Order of two Bloch levels at Γ in a base-centred orthorhombic lattice with space group Ama2

A particle in the infinite continuum has H = −∇² + V, with

V = −0.5 C₁ − 0.8 C₂ − 0.8 C₃
C₁ = cos y cos z
C₂ = cos y sin z
C₃ = sin x sin y cos z

The coordinates are the phases bᵢ·r of the conventional cell's reciprocal basis, so ∇² = ∂x² + 0.75∂y² + 1.25∂z², with energies in units of ħ²b₁²/2m. Reciprocal vectors G = (h, j, l) have integer entries with j + l even, and |G|² = h² + 0.75j² + 1.25l².

At Bloch vector k = (0, 0, 0), sector A is even under (x, y, z) → (−x + π, y, z), and odd under (x + π, −y, z). Sector B is odd under (−x + π, y, z) and (x + π, −y, z). Bound their lowest levels, E_A and E_B, and Δ = E_B − E_A.

Bounds are rounded outwards (lower ones down, upper ones up). Percentages and bounds on Δ come from the printed numbers.

Term by term V ≥ −(0.5×1 + 0.8×1 + 0.8×1) = −2.1, and subdividing the cell proves V ≥ v = −1.09.

Sector A has symmetrized waves of kinetic energy 1, 2, 2, …, of which eleven are needed.

function | kinetic energy t | mean square
f₁ = sin x | 1 | 1/2
f₂ = sin y cos z | 2 | 1/4
f₃ = sin x cos y sin z | 3 | 1/8
f₄ = sin x cos y cos z | 3 | 1/8
f₅ = sin 2y | 3 | 1/2
f₆ = sin x cos 2y | 4 | 1/4
f₇ = cos 2x sin y cos z | 6 | 1/8
f₈ = sin x cos 2z | 6 | 1/4
f₉ = sin 2y sin 2z | 8 | 1/4
f₁₀ = sin 2y cos 2z | 8 | 1/4
f₁₁ = sin x cos 2y cos 2z | 9 | 1/8

C₁f₁ = f₄
C₂f₁ = f₃
C₃f₁ = (1/2) f₂ − (1/2) f₇
Vf₁ = −0.4 f₂ − 0.8 f₃ − 0.5 f₄ + 0.4 f₇
C₁f₂ = (1/4) f₅ + (1/4) f₁₀
C₂f₂ = (1/4) f₉
C₃f₂ = (1/4) f₁ − (1/4) f₆ + (1/4) f₈ − (1/4) f₁₁
Vf₂ = −0.2 f₁ − 0.125 f₅ + 0.2 f₆ − 0.2 f₈ − 0.2 f₉ − 0.125 f₁₀ + 0.2 f₁₁

So f₁ has energy θ = 1, and squared couplings (after normalization) w₂ = 0.4²/2 = 0.08, w₃ = 0.8²/4 = 0.16, w₄ = 0.5²/4 = 0.0625 and w₇ = 0.4²/4 = 0.04. Orthogonal to f₁ and f₂, H ≥ t + v ≥ 2 − 1.09 = 0.91. So E = 0.734 is a lower bound if the Schur complement of H − E on f₁ and f₂ is nonnegative. Each other function lowers that by at most the product of its couplings over t + v − E, which leaves 1/2 × [[a, b], [b, c]], with
a = 0.266 − 0.2225/1.176 − 0.04/4.176 ≥ 0.0672
c = 0.633 − 0.015625/1.176 − 0.02/2.176 − 0.02/4.176 − 0.0278125/6.176 − 0.01/7.176 ≥ 0.5998
b = −0.2
As a > 0 and ac ≥ b², E_A ≥ 0.734. From above, f₁ + u f₂ has energy (1 − 0.4 u + u²)/(1 + 0.5 u²), and u = 0.37 gives E_A ≤ 0.926.

Sector B starts at t = 1, 3, 3, …, of which ten are needed.

function | t | mean square
g₁ = cos x | 1 | 1/2
g₂ = cos x cos y cos z | 3 | 1/8
g₃ = cos x cos y sin z | 3 | 1/8
g₄ = cos x cos 2y | 4 | 1/4
g₅ = sin 2x sin y cos z | 6 | 1/8
g₆ = cos x cos 2z | 6 | 1/4
g₇ = cos x sin 2z | 6 | 1/4
g₈ = cos x cos 2y cos 2z | 9 | 1/8
g₉ = cos x cos 2y sin 2z | 9 | 1/8
g₁₀ = sin 2x sin 2y sin 2z | 12 | 1/8

C₁g₁ = g₂
C₂g₁ = g₃
C₃g₁ = (1/2) g₅
Vg₁ = −0.5 g₂ − 0.8 g₃ − 0.4 g₅
C₁g₃ = (1/4) g₇ + (1/4) g₉
C₂g₃ = (1/4) g₁ + (1/4) g₄ − (1/4) g₆ − (1/4) g₈
C₃g₃ = (1/8) g₁₀
Vg₃ = −0.2 g₁ − 0.2 g₄ + 0.2 g₆ − 0.125 g₇ + 0.2 g₈ − 0.125 g₉ − 0.1 g₁₀

Here θ = 1, and w₂ = 0.5²/4 = 0.0625, w₃ = 0.8²/4 = 0.16 and w₅ = 0.4²/4 = 0.04. Keeping g₁ and g₃, with E = 0.853 below 3 − 1.09:
a = 0.147 − 0.0625/1.057 − 0.04/4.057 ≥ 0.078
c = 0.53675 − 0.02/2.057 − 0.0278125/4.057 − (89/6400)/7.057 − 0.0025/10.057 ≥ 0.5179
b = −0.2
As a > 0 and ac ≥ b², E_B ≥ 0.853. From above, g₁ + u g₃ has energy (1 − 0.4 u + 0.75 u²)/(1 + 0.25 u²), and u = 0.39 gives E_B ≤ 0.923.

So far −0.073 ≤ Δ ≤ 0.189, which leaves the order open. Now let P project on a sector's n functions of least kinetic energy, listed above or not. Ritz's upper bound ignores the rest. Schur's lower bound keeps the couplings to them, but lowers V to −1.09 among them. Aronszajn's lowers W = V + 1.09 ≥ 0 to WP(PWP)⁻¹PW, and also bounds the second level, which Temple's inequality needs.

sector | n | Ritz (upper) | Schur | Aronszajn | Temple | (upper − best lower)/splitting | time
A | 1 | 1.00 | 0.58 | 0.65 | no bound | 528% | 3 ms
A | 3 | 0.93 | 0.73 | 0.76 | 0.58 | 256% | 3 ms
A | 7 | 0.828 | 0.815 | 0.815 | 0.776 | 20% | 3 ms
A | 16 | 0.81823 | 0.81737 | 0.81739 | 0.81231 | 1.3% | 3 ms
A | 36 | 0.8174837 | 0.8174803 | 0.8174803 | 0.8174347 | 0.0051% | 4 ms
A | 80 | 0.81748055 | 0.81748053 | 0.81748053 | 0.81748041 | 3.0×10⁻⁵% | 9 ms
B | 1 | 1.00 | 0.79 | 0.82 | 0.71 | 271% | 2 ms
B | 3 | 0.895 | 0.880 | 0.881 | 0.866 | 21% | 2 ms
B | 8 | 0.88440 | 0.88374 | 0.88376 | 0.88212 | 0.96% | 2 ms
B | 21 | 0.8838355 | 0.8838280 | 0.8838281 | 0.8837915 | 0.011% | 3 ms
B | 49 | 0.88382877 | 0.88382866 | 0.88382866 | 0.88382780 | 0.00017% | 5 ms

Hence 0.06634811 ≤ Δ ≤ 0.06634824, and A is lower. Among all the levels at this k (uncertified), E_A is band 2 and E_B is band 3.

First-order perturbation theory gives Δ = 0, missing the splitting. Second order gives 1 − 0.08/1 − 0.2225/2 − 0.04/5 ≈ 0.8008 for A, which is provably too low, by about 25% of |Δ|. For B it gives 1 − 0.2225/2 − 0.04/5 ≈ 0.8808, which is provably too low, by about 4.6% of |Δ|.

Against E_B ≈ 0.8838287, at n = 8 the Ritz value, 0.8843977, is 0.0005690 too high and the Schur bound, 0.8837441, is 0.0000846 too low. The omitted part of the state has mean kinetic energy 9.0 and mean potential −0.1 (uncertified), where the bound assumes −1.09. Giving every omitted function the least of their kinetic energies, 7, makes the Schur bound 0.8834595, which multiplies its error by 4.4. Using the floor −2.1 instead makes the Schur bound 0.8836304, which multiplies its error by 2.3.